Choosing moments to bound the energy of a 2×5 ladder in the Hubbard model

The 10 sites have one orbital each, and the 13 bonds are 1–2–3–4–5, 6–7–8–9–10, 1–6, 2–7, 3–8, 4–9 and 5–10. The Hamiltonian is H = −t Σ hᵢⱼ + U Σ nᵢ↑nᵢ↓, where hᵢⱼ = Σσ (c†ᵢσ cⱼσ + h.c.) hops along a bond. Here t = 1 and U = 12, so energies are in units of t.

E₀ is the lowest energy of this finite lattice model with nine electrons. Which of nine families of constraints raise a lower bound on it most cheaply?

Bounds are rounded outwards (lower ones down, upper ones up), and in the table of candidates, shares between 1.5% and 2% are rounded down. Unless stated otherwise, gaps and percentages come from the printed numbers.

The one-electron levels are ±2.732, ±2, ±1, ±0.732 and 0 (twice), so nine free electrons leave an open shell, with one in the two orbitals at 0, at a total of −12.93. With the interaction, the best determinant found, with Sᶻ = 3/2, gives E₀ ≤ −3.434, and a Lanczos vector of spin 1/2 over 52,920 determinants gives E₀ ≤ −4.410. Their difference, 0.976, serves as the correlation energy.

A ground state chosen with total Sᶻ = ½ makes the matrix ⟨A†B⟩ positive semidefinite for A, B in any list of operators, and has ⟨A†(Σnᵢ − 9)⟩ = ⟨A†(Sᶻ − ½)⟩ = 0, so the least ⟨H⟩ under these conditions is a lower bound. The first list has 1, cᵢσ, nᵢ, nᵢ↑nᵢ↓, cᵢ↑cᵢ↓, the spins Sᵢ and their adjoints. Averaging over the four permutations of the sites that preserve H leaves 183 unknown moments, and the bound is −12.929, which up to rounding is no better than dropping the interaction. No state has the optimal moments found. They make site 3 empty, single and double with probabilities p₀ = 0.0004, p₁ = 0.9996 and p₂ = 0.0000, for which Cauchy–Schwarz limits √(⟨h₂₃⟩² + ⟨h₃₄⟩² + ⟨h₃₈⟩²) to √(8p₁)(√p₀ + √p₂) = 0.06, yet they have √(1.155² + 1.155² + 0.667²) = 1.76.

At site 2 the equations of motion are
  [c₂↑, H] = −c₁↑ − c₃↑ − c₇↑ + 12n₂↓c₂↑,
  [n₂↓c₂↑, H] = 12n₂↓c₂↑ − (n₂↓c₁↑ − S⁻₂c₁↓ + c†₁↓c₂↑c₂↓) − (n₂↓c₃↑ − S⁻₂c₃↓ + c†₃↓c₂↑c₂↓) − (n₂↓c₇↑ − S⁻₂c₇↓ + c†₇↓c₂↑c₂↓).
They suggest some of these nine candidates, each taken together with adjoints, spin-rotated images and i ↔ j:
- Hubbard operators: nᵢ↓cᵢ↑ on the 10 sites
- bond hops: c†ᵢσ cⱼσ′ on the 13 bonds
- spin-dressed electrons: Sᶻᵢcⱼ↑ + S⁻ᵢcⱼ↓ on the 13 bonds
- pair-dressed holes: c†ⱼ↓cᵢ↑cᵢ↓ on the 13 bonds
- exchange operators: Sᵢ·Sⱼ on the 13 bonds
- spin-dressed Hubbard operators: Sᶻᵢ(nⱼ↓ − ½)cⱼ↑ + S⁻ᵢ(nⱼ↑ − ½)cⱼ↓ on the 13 bonds
- distant spin dressings: Sᶻᵢcₖ↑ + S⁻ᵢcₖ↓ on the 14 pairs i, k two bonds apart
- distant pairs: cᵢσ cₖσ′ on the 14 pairs i, k two bonds apart
- three-site density matrices: ρ ⪰ 0 on the 22 connected triples

Each round tries every candidate left. The table gives the share of the remaining gap that it closes, and in brackets the moments that it adds. Of those that close at least 2% and a third of the round's largest share, the best per added moment is kept. A row ends when its family is kept, and too large means over 3500 moments. Nothing tried in round 6 reaches 2%, so we stop there. Figures for sets whose bounds aren't printed use unrounded values.

candidate | round 1 | round 2 | round 3 | round 4 | round 5 | round 6
Hubbard operators | 72% (76)
bond hops | 53% (467) | 0% (453) | 1.5% (403) | 7% (403) | 0% (319) | 0% (295)
spin-dressed electrons | 0% (306) | 49% (386)
pair-dressed holes | 34% (269) | 1.7% (359) | 1.5% (611) | 1.7% (846) | 2% (690) | too large
exchange operators | 0% (104) | 0% (104) | 0% (104) | 2% (98) | 0% (65) | 0% (65)
spin-dressed Hubbard operators | 0% (334) | 17% (386) | 23% (593)
distant spin dressings | 0% (335) | 36% (416) | 25% (733) | 27% (977) | 19% (900)
distant pairs | 0% (227) | 0% (213) | 5% (213) | 6% (213) | 0% (202) | 0% (180)
three-site density matrices | 76% (967) | 46% (921) | 28% (781) | 30% (658)

round | added | moments | largest block | seconds for the kept set | E₀ ≥ | gap/correlation energy
1 | Hubbard operators | 259 | 9 | 0.08 | −6.796 | 244%
2 | spin-dressed electrons | 645 | 13 | 0.4 | −5.638 | 126%
3 | spin-dressed Hubbard operators | 1238 | 20 | 1.7 | −5.359 | 97%
4 | three-site density matrices | 1896 | 20 | 6.3 | −5.074 | 68%
5 | distant spin dressings | 2796 | 27 | 21 | −4.951 | 55%

The spin-dressed electrons work together with the Hubbard operators: they raise the bound by under 0.001 in round 1, but by 1.158 in round 2. Once the Hubbard operators are in, the gain from three-site density matrices falls from 6.443 to 1.103. Leaving one family out of the final set multiplies its gap by 2.1 (Hubbard operators), 1.54 (spin-dressed electrons), 1.42 (spin-dressed Hubbard operators), 1.28 (three-site density matrices) and 1.23 (distant spin dressings).

Here are some uncertified moments of the optima found, beside the symmetry-averaged trial state's. Spin correlations are left out where the energy needn't fix them yet.

moment | round 1 | round 2 | round 5 | trial state
⟨n₁⟩ | 0.919 | 0.925 | 0.941 | 0.958
⟨n₂⟩ | 0.878 | 0.885 | 0.882 | 0.894
⟨n₃⟩ | 0.905 | 0.879 | 0.853 | 0.797
⟨n₁↑n₁↓⟩ | 0.012 | 0.014 | 0.014 | 0.015
⟨n₂↑n₂↓⟩ | 0.014 | 0.017 | 0.019 | 0.018
⟨n₃↑n₃↓⟩ | 0.015 | 0.017 | 0.018 | 0.012
⟨h₁₂⟩ | 0.671 | 0.591 | 0.531 | 0.571
⟨h₁₆⟩ | 0.684 | 0.591 | 0.485 | 0.369
⟨h₂₃⟩ | 0.620 | 0.601 | 0.601 | 0.472
⟨h₂₇⟩ | 0.638 | 0.531 | 0.487 | 0.391
⟨h₃₈⟩ | 0.611 | 0.535 | 0.517 | 0.551
⟨S₁·S₂⟩ | – | −0.338 | −0.323 | −0.471
⟨S₁·S₆⟩ | – | −0.400 | −0.336 | −0.282
⟨S₂·S₃⟩ | – | −0.304 | −0.255 | −0.087
⟨S₂·S₇⟩ | – | −0.258 | −0.172 | −0.217

The mean occupations per one-electron orbital, each rounded on its own, are:

level | round 1 | round 2 | round 5 | trial state
−2.732 | 1.663 | 1.581 | 1.558 | 1.501
−2.000 | 1.536 | 1.495 | 1.462 | 1.452
−1.000 | 1.288 | 1.323 | 1.272 | 1.110
−0.732 | 1.185 | 1.250 | 1.293 | 1.209
0.000 | 0.946 | 0.913 | 0.891 | 0.905
0.732 | 0.694 | 0.570 | 0.501 | 0.691
1.000 | 0.638 | 0.478 | 0.444 | 0.442
2.000 | 0.103 | 0.273 | 0.384 | 0.457
2.732 | 0.00009 | 0.204 | 0.304 | 0.328

With the multipliers checked in interval arithmetic, the families kept give −4.951 ≤ E₀ ≤ −4.410. For other values of U, here is the bracket with the first list and Hubbard operators, and the share of it that one more family closes.

U | −8 | −2 | 1 | 2 | 4 | 8 | 16
E₀ ≤ | −37.332 | −17.584 | −11.093 | −9.584 | −7.442 | −5.332 | −3.939
E₀ ≥ | −39.527 | −18.378 | −11.423 | −10.378 | −8.986 | −7.527 | −6.368
bond hops | 0% | 0% | 0% | 0% | 0% | 0% | 0%
spin-dressed electrons | 9% | 9% | 40% | 44% | 44% | 46% | 50%
pair-dressed holes | 14% | 8% | 4% | 2% | 2% | 2% | 2%
exchange operators | 0% | 0% | 0% | 0% | 0% | 0% | 0%
spin-dressed Hubbard operators | 3% | 4% | 3% | 4% | 6% | 11% | 23%
distant spin dressings | 14% | 26% | 51% | 43% | 39% | 37% | 36%
distant pairs | 0% | 0% | 0% | 0% | 0% | 0% | 0%
three-site density matrices | 36% | 22% | 16% | 22% | 27% | 36% | 54%